Anharmonic zero-point energy of FPBr

In dimensionless normal coordinates q ∈ ℝ³, without rotational and Coriolis terms, model FPBr by H = Σωᵢ(pᵢ² + qᵢ²)/2 + V₃ + V₄ + 0.02Σqᵢ⁶, with pᵢ = −i∂ᵢ. In cm⁻¹, ω₁ = 818 (P–F stretch), ω₂ = 416 (P–Br stretch) and ω₃ = 224 (bend), and

V₃ = −49q₁³ + 9.2q₁²q₂ + 11q₁q₂² − 27q₁q₂q₃ + 14q₁q₃² − 16q₂³ − 12q₂²q₃ − 5.3q₃³,
V₄ = 3.9q₁⁴ − 2.8q₁²q₂² + 7q₁²q₂q₃ − 4.4q₁²q₃² + 0.95q₂⁴ + 0.98q₂²q₃² + 0.41q₃⁴.

These are the leading terms, rounded, of a fit to B3LYP/def2-TZVPP gradients, and the sextic wall is added by hand. Bound the lowest eigenvalue E. All claims are about this model, not about experiment.

Bounds, including any figure marked "at least", are rounded outwards (lower ones down, upper ones up), and the threshold for t is rounded up. Widths and percentages come from the printed numbers.

The wall is needed. Without it, the potential along q = t(1, 0, 1) is 521t² − 40.3t³ − 0.09t⁴, negative beyond t = 12.6, so a wave packet moved out there has arbitrarily low energy.

The harmonic ground state has energy 729, plus ¾(3.9 + 0.95 + 0.41) + ¼(−2.8 − 4.4 + 0.98) = 2.39 from V₄ and 0.1125 from the wall. So E ≤ 731.5025. At second order, V₃'s mean slopes lower this by 61²/1636 + 19.4²/832 + 13.95²/448 = 3.161, and its three-quantum states by 1.083 (0.734 from q₁³). The result, 727.259, is no bound.

For polynomials Wᵢ(q), ‖(∂ᵢ + Wᵢ)ψ‖² ≥ 0 says that pᵢ² ≥ ∂ᵢWᵢ − Wᵢ². So E ≥ L if the potential plus Σωᵢ(∂ᵢWᵢ − Wᵢ²)/2 − L is a sum of squares. A semidefinite program finds W and a Gram matrix of size 20, which are then made exact and checked. The slack is the distance from L to the best upper bound, 727.336, relative to the 4.17 by which the harmonic state lies above that.

terms in Wᵢ | coefficients | L | slack | time
linear | 12 | 485.0 | 5810% | 100 ms
linear, and qᵢ², qᵢ³ | 18 | 685.4 | 1010% | 100 ms
any quadratic (without qᵢ³) | 30 | 617.6 | 2630% | 100 ms
cubic in qᵢ and one other mode | 48 | 717.2 | 243% | 200 ms
any cubic | 60 | 727.10 | 5.7% | 200 ms

Ritz's method gives E ≤ 728.38 with up to 2 quanta (10 states), 727.339 with up to 4 quanta (35 states) and 727.336 with up to 6 quanta (84 states). Up to 14 quanta change none of these digits.

The last certificate's largest terms are

W₁ ≈ 0.999q₁ − 0.059q₁² − 0.053 − 0.016q₂q₃ + 0.01q₃²
W₂ ≈ q₂ − 0.038q₂² − 0.03 − 0.022q₂q₃ − 0.021q₁q₃
W₃ ≈ 0.999q₃ − 0.045 + 0.025q₁q₃ − 0.023q₃² − 0.021q₁q₂

To first order, −49q₁³ calls for 3·(−49)/2454 = −0.060 as the coefficient of q₁² in W₁; the optimum has −0.059. The dual program is a relaxation: it minimizes the energy over moments of q that obey just these inequalities. The next table gives the fall in L when one Wᵢ alone is kept linear, and uncertified moments for linear W / cubic W / the best Ritz state.

mode | loss | ⟨q⟩ | ⟨q²⟩ | ⟨q⁴⟩
1 (818) | 96 | 0.006 / 0.074 / 0.074 | 0.724 / 0.511 / 0.510 | 55.21 / 0.68 / 0.79
2 (416) | 25 | −0.029 / 0.046 / 0.046 | 0.847 / 0.504 / 0.504 | 33.60 / 0.75 / 0.77
3 (224) | 5.8 | 0.090 / 0.062 / 0.062 | 1.038 / 0.506 / 0.506 | 68.07 / 0.77 / 0.77

Of the first row's slack, the second row (one-mode terms) removes 83%, and the fourth (those and pairs of modes) 96%. For this model of FPBr, 727.10 ≤ E ≤ 727.336, a width of 0.032% of E. The harmonic value 729 is too high by at least 1.6, and the second-order one is not excluded. With the wall raised from 0.02, the same methods give [727.33, 727.58] (width 0.25) at 0.06 and [727.86, 728.40] (width 0.54) at 0.2.

Gaps and ratios use the printed bounds unless stated. Intermediate decimals and uncertified values are each rounded from full precision, but the second-order result uses the printed terms. The final lower bound is the row 'any cubic', and needs its whole certificate, not just the terms printed.